A moment bootstrap for the spinless t–V model on the square lattice at n = 3/8

Spinless fermions move on an infinite two-dimensional lattice. The bond vectors, in the lattice basis, are (1,0), (0,1). Each site has four bonds.

  H = Σ_bonds [−t T_ij + V n_i n_j],

with T_ij = c†_i c_j + h.c. and n_i = c†_i c_i. Here t = 1 and V = −1. There are n = 3/8 fermions per site, and e is the ground-state energy per site. Which families of operators raise the lower bound on e most?

Bounds on e are rounded outwards (lower ones down, upper ones up), and a tiny safety margin can shift even round values. Gaps and percentages come from the rounded bounds.

For any operators O_a, the matrix ⟨O_a† O_b⟩ is positive semidefinite. The expectation values (moments) of a ground state averaged over the symmetries of H obey this. So the least energy of all symmetric moments that do, and that have the given density, is a lower bound, which a sum of squares certifies. Sites are named by position, so 10 is the site at (1,0). The equation of motion
  [c(11), H] = −[c(01) + c(10) + c(12) + c(21)] − [n(01) + n(10) + n(12) + n(21)] c(11)
suggests which O to try.

Positive density matrices on single bonds, kept throughout, give e ≥ −1.5001. At that optimum the amplitudes g = ⟨c†_i c_j⟩ around a site have Σg² = 4 × 0.375² ≈ 0.563, above Pauli's limit ⟨n⟩(1 − ⟨n⟩) = 0.375 × 0.625 ≈ 0.234. Operators are taken from windows: those of radius 0 to 4, counted in bonds, around the sites 00 01 10 hold 3, 10, 21, 36 and 55 sites. Taking as O every c_i and c†_i in the largest window gives −1.1492. With windows of radius 0, 1, 2, 3 and 4 this bound is −1.4347, −1.1836, −1.1637, −1.1542 and −1.1492.

Upper bounds come from trial states. Uncorrelated sites, filled at random, have energy −0.28125. A Hartree–Fock state with about equal densities on all sites gives e ≤ −0.9844. Separate strips holding 7/8 of the bonds, in matrix-product states of bond dimension 50, give e ≤ −0.9474. A gap is the distance from a lower bound to −0.9844, relative to the energy −0.28125 + 0.9844 ≈ 0.7032 gained over the uncorrelated sites.

Each round now tries every remaining family and keeps the best. One-site operators fill the window of radius 4, and the others that of radius 3, which has 56 bonds. Here a pair i, j is a bond; a triple i, j, k is any three connected sites; l is two bonds from i; ñ_i = n_i − ½. Adjoints are included. The 6-site ρ is the density matrix of the sites 00 01 02 10 11 12. A ground state also has ⟨[H, O]⟩ = 0, which is tried for number-conserving O of low degree whose equation needs no new moments. Trials above a size limit were skipped. Each entry is the rise of the rounded lower bound, in percent of the distance 0.1648 from −1.1492 to the upper bound, and 0 stands for anything under 0.05.
family | new moments at first | round 1 | round 2 | round 3 | round 4
{n_i, c†_i c_j} | 171 | 6.4 | 5.0 | 1.3 | kept
c_i c_j | 49 | 0 | 0 | 0 | 0
ñ_i c_j | 237 | 47.4 | kept | kept | kept
c_i c_j c_k | 280 | 0 | 0 | 0.1 | 0
c†_i c_l | 253 | 0 | 0 | 0 | not tried
c_i c_l | 128 | 0 | 0 | 0 | 0
ñ_i c_l | 591 | 0 | not tried | not tried | not tried
6-site ρ | 135 | 25.7 | 7.8 | kept | kept
⟨[H, O]⟩ = 0 | 0 | no equations | no equations | 0.2 | 0.8
Once {n_i, c†_i c_j} is in, the gain from ⟨[H, O]⟩ = 0 grows from 0.2% to 0.8%. Most of what 6-site ρ offered in round 1 is also supplied by ñ_i c_j. Most of what {n_i, c†_i c_j} offered in round 2 is also supplied by 6-site ρ.

In the ladder each row adds to those above it. The last columns are some uncertified means at one optimum. Sums and limits use their unrounded values.
added | moments | largest matrix | seconds for this solve alone | lower bound | gap | T_ij | n_i n_j | Σg² | Pauli's limit
bonds only | 3 | 2 | <0.1 | −1.5001 | 73% | 0.750 | 0.000 | 0.563 | 0.234
c_i | 36 | 55 | <0.1 | −1.1492 | 23% | 0.399 | 0.175 | 0.159 | 0.234
ñ_i c_j | 273 | 167 | 2 | −1.0711 | 12% | 0.369 | 0.167 | 0.136 | 0.234
6-site ρ | 385 | 167 | 3 | −1.0583 | 11% | 0.372 | 0.157 | 0.138 | 0.234
{n_i, c†_i c_j} | 540 | 168 | 4 | −1.0562 | 10% | 0.371 | 0.157 | 0.138 | 0.234
⟨[H, O]⟩ = 0 | 540 | 168 | 3 | −1.0548 | 10% | 0.369 | 0.159 | 0.136 | 0.234

From the bound −1.0548 after round 4, leaving out c_i costs 0.0610; ñ_i c_j costs 0.0441; 6-site ρ costs 0.0081; {n_i, c†_i c_j} costs 0.0032; ⟨[H, O]⟩ = 0 costs 0.0014.

The gap 0.0704 of the best bound splits among the terms of H by the difference of their uncertified means:
term | coefficient per site | mean in the bound | in the best trial state | part of the gap
T_ij | −2 | 0.369 | 0.390 | −0.042
n_i n_j | −2 | 0.159 | 0.103 | 0.112

Result: −1.0548 ≤ e ≤ −0.9844, a gap of 10%.